Casimir bounds for spins 1/2 on a butterfly with four outer sites

All 8 sites have spin s = 1/2. H = Σ J Sᵢ·Sⱼ over 13 bonds:
J = 4 on 1–2, 1–3, 1–4, 2–3, 2–4
J = 1 on 1–5, 1–6, 2–7, 2–8, 3–5, 3–7, 4–6, 4–8
Bound E₀, the lowest of its 256 energies, by splitting H into solvable pieces.

Bounds are rounded outwards (lower ones down, upper ones up). Gaps, the slack and its shares come from the printed numbers.

If H is a sum of pieces, E₀ is at least the sum of their lowest eigenvalues. S(A) sums the spins on the sites A, so S(A)² = Σ s(s+1) + 2Σ Sᵢ·Sⱼ. Two such spins of sizes a and b, coupled to c (written a ⊗ b → c), have S(A)·S(B) = [c(c+1) − a(a+1) − b(b+1)]/2. Images are under the 4 symmetries generated by (3 4)(5 6)(7 8) and (1 2)(5 7)(6 8).

Minimizing each bond, E₀ ≥ −5×4×(1/2)×(1/2 + 1) − 8×(1/2)×(1/2 + 1) = −21. That would need S₁·S(2…6) = −5×0.75 = −3.75, below its minimum −1.75.

A star is a site with some of its neighbours. A linear program shares the couplings among stars:
  S₁·S(2,3,4,5) ≥ −(1/2)×(2 + 1) = −1.5; likewise S₁·S(2,3,4,6), S₂·S(1,3,4,7) and S₂·S(1,3,4,8)
  S₃·S(1,2,5) ≥ −(1/2)×(3/2 + 1) = −1.25; likewise S₃·S(1,2,7), S₄·S(1,2,6) and S₄·S(1,2,8)
Pairs in several pieces get their full J: 4×1 = 4 on 1–2, 1–3 (and pairs equivalent by symmetry). So E₀ ≥ −4×1.5 − 4×1.25 = −11. No weights do better: ⟨Sᵢ·Sⱼ⟩ = −0.25 on 1–2, 1–5, 1–6, 2–7, 2–8, 3–5, 3–7, 4–6, 4–8; −0.5 on 1–3, 1–4, 2–3, 2–4 obeys all such inequalities at this energy. But it makes S(1,2,3)² = 2.25 + 2×(−0.25 − 2×0.5) = −0.25, below its minimum 0.75.

Adding triangles:
  S₁·S(3,4) ≥ −(1/2)×(1 + 1) = −1; likewise S₂·S(3,4)
  S(1,2,3)² ≥ (1/2)×(3/2) = 0.75; likewise S(1,2,4)²
  0.5 S(1,3,5)² ≥ 0.5×(1/2)×(3/2) = 0.375; likewise S(1,4,6)², S(2,3,7)² and S(2,4,8)²
Pairs in several pieces get their full J: 2×2 = 4 on 1–2; 2 + 2×1 = 4 on 1–3 (and pairs equivalent by symmetry). Subtract the squares' s(s+1) terms, 12×0.75 = 9. So E₀ ≥ −2×1 + 2×0.75 + 4×0.375 − 9 = −8. Bicliques such as S(1,2)·S(3,4) gain nothing.

S(A)², S(B)² and S(A)·S(B) commute, so mixed pieces are solvable too, bonded or not:
  S(1,2,3,4)·S(5,6,7,8) + 1.5 S(1,2,3,4)² is least at 1 ⊗ 2 → 1: (−3) + 1.5×2 = 0
  0.5 S(1,2)·S(3,4) + 0.5 S(1,2)² − 1.5 S(3,4)² is least at 1 ⊗ 1 → 0: 0.5×(−2) + 0.5×2 − 1.5×2 = −3
  −S₅·S(2,4) + 0.25 S(2,4)² is least at 1/2 ⊗ 1 → 3/2: −0.5 + 0.25×2 = 0 [4 images]
Pairs in several pieces get their full J: 3 + 1 = 4 on 1–2; 3 + 2×0.5 = 4 on 1–3; 1 − 1 = 0 on 1–7, 3–6; 3 − 3 = 0 on 3–4 (and pairs equivalent by symmetry). Subtract the squares' s(s+1) terms, 6×0.75 = 4.5. So E₀ ≥ −3 − 4.5 = −7.5.

Any state's mean energy bounds E₀ from above. A collinear state with 3, 4 down frustrates 1–2, 1–5, 1–6, 2–7, 2–8 and gives −4×1 − 4×0.25 + 4×0.25 + 1 = −3. In a coupled state Sᵢ acts as gᵢS(A) (projection theorem), with g = 1 at first. Joining A to B adds the energy K times the product S(A)·S(B), where K = Σ J gᵢgⱼ over the bonds between them:
  Align S(1,2) to 1: g = 1/2, inner bonds 4×0.25 = 1.
  Align S(3,4) to 1: g = 1/2.
  S₆ with S₈, 1/2 ⊗ 1/2 → 0: product (0 − 0.75 − 0.75)/2 = −0.75, K = 0, energy 0.
  S₅ with S₇, 1/2 ⊗ 1/2 → 0: product (0 − 0.75 − 0.75)/2 = −0.75, K = 0, energy 0.
  S(1,2) with S(3,4), 1 ⊗ 1 → 0: product (0 − 2 − 2)/2 = −2, K = 4×4×(1/2)×(1/2) = 4, energy −8.
So E₀ ≤ 1 − 8 = −7, with S = 0.

method | certified E₀ | relative gap to −7.2408
13 bonds | ≥ −21.0000 | 190%
+ 78 stars | ≥ −11.0000 | 52%
+ 6 triangles | ≥ −8.0000 | 10%
+ 5 bicliques | ≥ −8.0000 | 10%
6 pieces as above | ≥ −7.5000 | 3.6%
SDP, ⟨O†O⟩ ≥ 0 for O linear in the spins (10 moments, <0.1 s) | ≥ −10.7859 | 49%
SDP, O quadratic (73 moments, <0.1 s) | ≥ −7.2684 | 0.38%
collinear | ≤ −3.0000 | 59%
coupled | ≤ −7.0000 | 3.3%
diagonalization (blocks ≤ 28, <0.1 s) | −7.2409 to −7.2408 | 0

Uncertified ⟨Sᵢ·Sⱼ⟩, averaged over images, in the ground state (coupled state in brackets): 0.191 (0.250) on 1–2, −0.468 (−0.500) on 1–3, −0.097 (0.000) on 1–5, −0.033 (0.000) on 3–5. The last split's slack, −7.2408 + 7.5 = 0.2592, divides among its pieces by how far their means in that state (from unrounded correlations) exceed their minima:
piece | mean | minimum | share with images
−S₅·S(2,4) + 0.25 S(2,4)² | 0.0433 | 0 | 67%
S(1,2,3,4)·S(5,6,7,8) + 1.5 S(1,2,3,4)² | 0.065 | 0 | 25%
0.5 S(1,2)·S(3,4) + 0.5 S(1,2)² − 1.5 S(3,4)² | −2.979 | −3 | 8%

Diagonalization finds S = 0 for the ground state. It puts other total spins, led by 1, above −7.1876, so at least 0.0532 higher.